A separable force with a repulsive part

An s wave u(r), with u(0) = 0, has the energy ∫u′² − g(∫Au)² + h(∫Bu)², where A = e^(−r) − e^(−2r), B = e^(−3r), g = 60 and h = 100. Enclose its lowest energy E₀.

Bounds are rounded outwards (lower ones down, upper ones up), and the test's values are rounded towards 1. Gaps and percentages come from the rounded numbers as printed.

Dropping both positive terms, E₀ ≥ −g∫A² = −60(1/2 − 1/3 − 1/3 + 1/4) = −5. To keep the kinetic energy, let [·, ·] be the form of the inverse of κ² − d²/dr², so that [e^(−ar), e^(−br)] = 1/((a + b)(a + κ)(b + κ)). By Cauchy–Schwarz, E₀ ≥ −κ² exactly when g([A, A] − [A, B]²/(1/h + [B, B])) ≤ 1.

Without the repulsion, κ = 2 passes, as g[A, A] = 60(1/18 − 1/36 − 1/36 + 1/64) = 15/16 ≤ 1. So E₀ ≥ −4.

At κ = 7/4, [A, A] = 8/121 − 16/495 − 16/495 + 4/225 = 524/27225, [A, B] = 4/209 − 16/1425 = 124/15675 and [B, B] = 8/1083. The test gives 60(524/27225 − (124/15675)²/(1883/108300)) ≤ 0.939, so E₀ ≥ −49/16.

At κ = 5/3, [A, A] = 9/128 − 3/88 − 3/88 + 9/484 = 321/15488, [A, B] = 9/448 − 9/770 = 207/24640 and [B, B] = 3/392. The test gives 60(321/15488 − (207/24640)²/(173/9800)) ≥ 1.0036, so E₀ < −25/9.

So −3.063 ≤ E₀ ≤ −2.777, a gap of 10% of the binding energy. Numerically (uncertified) E₀ ≈ −2.7928. On the same scale the lower bounds −5.000, −4.000 and −3.063 miss it by 79%, 43% and 9.7%, and the upper by 0.57%.